A waveguide of width 4 with one bulge

x | 0 | 4 | 8 | 10 | 11 | 13 | 17 | 19 | 25 | 27 | 29
ceiling | 4 | 3 | 5 | 4 | 4 | 2 | 2 | 2 | 2 | −1 | −2
floor | 0 | 0 | 1 | 1 | 0 | 0 | 0 | −1 | −3 | −5 | −6

Two hard walls run straight between these heights, and level beyond them. Bound the eigenvalues λₙ of −∇² below the continuum.

Bounds are rounded outwards (lower ones down, upper ones up).

The continuum's edge is π²/16 = 0.6168503. A cross-section of width w costs at least V = π²/w², so the lowest level of −f″ + Vf is a lower bound. Trial states f(x) times the local transverse ground state instead see W = V + (π²(a² + ab + b²)/3 + (a − b)²/4)/w², where a and b are the floor's and ceiling's slopes. So every level of −f″ + Wf is an upper bound (Born–Huang).

x | w | a, b | Ww²
0 to 4 | 4 to 3 | 0, −1/4 | 49π²/48 + 1/64 = 10.09
4 to 8 | 3 to 4 | 1/4, 1/2 | 55π²/48 + 1/64 = 11.32
8 to 10 | 4 to 3 | 0, −1/2 | 13π²/12 + 1/16 = 10.75
10 to 11 | 3 to 4 | −1, 0 | 4π²/3 + 1/4 = 13.41
11 to 13 | 4 to 2 | 0, −1 | 4π²/3 + 1/4 = 13.41
13 to 17 | 2 | 0, 0 | π² = 9.870
17 to 19 | 2 to 3 | −1/2, 0 | 13π²/12 + 1/16 = 10.75
19 to 25 | 3 to 5 | −1/3, 0 | 28π²/27 + 1/36 = 10.26
25 to 27 | 5 to 4 | −1, −3/2 | 31π²/12 + 1/16 = 25.56
27 to 29 | 4 | −1/2, −1/2 | 5π²/4 = 12.34

At the energy edge − κ², the solution that decays on the left starts with f′/f = κ. By Sturm, a level lies lower exactly if f has a node or ends with f′/f < −κ. In unit steps, integrate with each step's least V at κ = 0.28, and with its largest W at κ = 0. The integration carries unrounded values.

to x | w there | least V | f′/f | largest W | f′/f
1 | 15/4 | 0.617 | 0.280 | 0.718 | 0.097
2 | 7/2 | 0.702 | 0.344 | 0.824 | 0.267
3 | 13/4 | 0.806 | 0.448 | 0.955 | 0.461
4 | 3 | 0.934 | 0.572 | 1.121 | 0.641
5 | 13/4 | 0.934 | 0.612 | 1.258 | 0.766
6 | 7/2 | 0.806 | 0.549 | 1.072 | 0.697
7 | 15/4 | 0.702 | 0.463 | 0.924 | 0.598
8 | 4 | 0.617 | 0.372 | 0.805 | 0.496
9 | 7/2 | 0.617 | 0.329 | 0.878 | 0.506
10 | 3 | 0.806 | 0.441 | 1.195 | 0.696
11 | 4 | 0.617 | 0.362 | 1.490 | 0.893
12 | 3 | 0.617 | 0.324 | 1.490 | 0.928
13 | 2 | 1.097 | 0.625 | 3.352 | 1.620
14 | 2 | 2.467 | 1.325 | 2.467 | 1.376
15 | 2 | 2.467 | 1.385 | 2.467 | 1.361
16 | 2 | 2.467 | 1.389 | 2.467 | 1.360
17 | 2 | 2.467 | 1.389 | 2.467 | 1.360
18 | 5/2 | 1.579 | 1.062 | 2.689 | 1.435
19 | 3 | 1.097 | 0.808 | 1.721 | 1.091
20 | 10/3 | 0.888 | 0.650 | 1.140 | 0.796
21 | 11/3 | 0.734 | 0.518 | 0.924 | 0.624
22 | 4 | 0.617 | 0.395 | 0.763 | 0.479
23 | 13/3 | 0.526 | 0.274 | 0.641 | 0.341
24 | 14/3 | 0.453 | 0.145 | 0.547 | 0.199
25 | 5 | 0.395 | −0.005 | 0.471 | 0.038
26 | 9/2 | 0.395 | −0.157 | 1.262 | 0.556
27 | 4 | 0.487 | −0.249 | 1.597 | 0.916
28 | 4 | 0.617 | −0.227 | 0.771 | 0.568
29 | 4 | 0.617 | −0.194 | 0.771 | 0.464

The first ends above −0.28 with no node, so no level is below 0.5384. The second fails to show binding. These and finer steps give these levels, where with V only the first is a bound:

step | levels with V | with W
1 | 0.5418 | unbound
1/4 | 0.5647 | unbound
1/32 | 0.5718 | unbound

Neumann cuts at x = 0 and 29 leave level 1 at or above 0.7282, so no level lies below the edge. The stepped V also has one spurious level.